10 repelling beads joined by 14 springs

Classical beads a to j move in three dimensions. Each of the springs ab, bc, bh, cd, ch, ci, de, dg, dj, ef, eg, gh, gj, hi has the energy r²/2, and each of the 45 pairs of beads adds 1/r, r being their distance. Springs can cross. Enclose the lowest energy E₀.

Bounds are rounded outwards (lower ones down, upper ones up), the best c down, and energies in other dimensions up. Unless stated otherwise, gaps come from the printed bounds.

For any w > 0, 1/r ≥ m(w) − wr²/2 with m = (3/2)w^(1/3), and equality at w = 1/r³. Giving each pair a weight w leaves Σ m(w) plus a quadratic form in the positions, with the matrix Ω = L − L(w), where L is the springs' graph Laplacian and L(w) that of the weights. So Ω ⪰ 0 proves E₀ ≥ Σ m(w).

Equal weights. The degrees are 1, 3, 4, 4, 3, 1, 4, 4, 2, 2, and det(λ − L) = λ(λ − 4)(λ − 6)(λ³ − 8λ² + 18λ − 10)(λ⁴ − 10λ³ + 30λ² − 30λ + 8). Its lowest nonzero root, 0.41819, must cover the eigenvalue 10w of L(w), so w = 0.04181 (rounded down) and E₀ ≥ 23.42.

Paths. There are 14, 16, 10, 4, 1 pairs at graph distances D = 1, 2, 3, 4, 5. Try w = c/D³. By Cauchy–Schwarz a pair's r² is at most D times the sum of r² along a shortest path, so it loads each spring there by c/D², shared equally among such paths. The loads, divided by c, are
cd gh: 1 + 5/4 + 4/9 + 2/16 + (1/2)/25 = 2.8394
bc bh de eg: 1 + (5/2)/4 + (5/2)/9 + (3/2)/16 + (1/2)/25 = 2.0165
ab ef: 1 + 2/4 + 3/9 + 2/16 + 1/25 = 1.9983
ci dj gj hi: 1 + (3/2)/4 + (3/2)/9 + (1/2)/16 = 1.5729
ch dg: 1 + 1/4 = 1.25
Loads up to 1 keep Ω ⪰ 0, so c ≈ 0.3522. The unrounded c gives m ≈ 1.0593, 0.5296, 0.3531, 0.2648, 0.2119 and E₀ ≥ 28.10. Testing Ω directly allows c = 0.4703, for 30.95.

Free weights. E is convex in the Gram matrix of the beads, so its minimum in 9 dimensions is easy to find, and its unrounded distances give the best w, here rounded down.
pairs | D | r | w | m | r in 3D
ab ef | 1 | 1.275 | 0.482 | 1.1761 | 1.28
bc bh de eg | 1 | 1.310 | 0.444 | 1.1443 | 1.31
cd gh | 1 | 1.601 | 0.243 | 0.9360 | 1.60
ch dg | 1 | 0.941 | 1.19 | 1.5895 | 0.94
ci dj gj hi | 1 | 1.159 | 0.642 | 1.2940 | 1.16
ac ah df fg | 2 | 2.540 | 0.0609 | 0.5902 | 2.54
bd bg ce eh | 2 | 2.719 | 0.0497 | 0.5515 | 2.72
bi ej | 2 | 1.697 | 0.204 | 0.8830 | 1.68
cg dh | 2 | 1.857 | 0.156 | 0.8075 | 1.86
cj di gi hj | 2 | 2.382 | 0.0739 | 0.6295 | 2.39
ad ag cf fh | 3 | 3.938 | 0.0163 | 0.3803 | 3.94
ai fj | 3 | 2.783 | 0.0463 | 0.5386 | 2.77
be | 3 | 3.730 | 0.0192 | 0.4017 | 3.85
bj ei | 3 | 3.298 | 0.0278 | 0.4544 | 3.14
ij | 3 | 3.040 | 0.0356 | 0.4934 | 3.26
ae bf | 4 | 4.930 | 0.00834 | 0.3042 | 5.11
aj fi | 4 | 4.460 | 0.0112 | 0.3356 | 4.23
af | 5 | 6.096 | 0.00441 | 0.2460 | 6.37
Ω has the diagonal 0.293, 1.271, 1.124, 1.124, 1.271, 0.293, 1.124, 1.124, 0.243, 0.243, and exact elimination finds only the positive pivots 0.293, 0.357, 0.548, 0.306, 0.579, 0.01, 0.03, 0.01, 0.001. So E₀ ≥ 33.550. Weights of 14 digits (<0.01 s) give 33.5766, and with the best of 150 descents in 3D,
33.5766 ≤ E₀ ≤ 33.5848.

Relative to the upper bound, the gap is 30% with equal weights, 16% with paths, 7.8% with the best c and 0.024% with free weights. The relaxed optimum spans 4 dimensions (numerically), with Σx² = 30.2, 2.53, 2.51, 0.886 along its principal axes. The trial has Σx² = 31.6, 4.03, 0.886. Of the gap, from unrounded values, 0.8% is the quadratic form Ω, and the tangents lose 99.2%, led by the rows of ij (30.1%), bj (24.9%) and aj (21.8%). The best energies found in 1D (39.1305) and in 2D (34.1702) obey the same bound.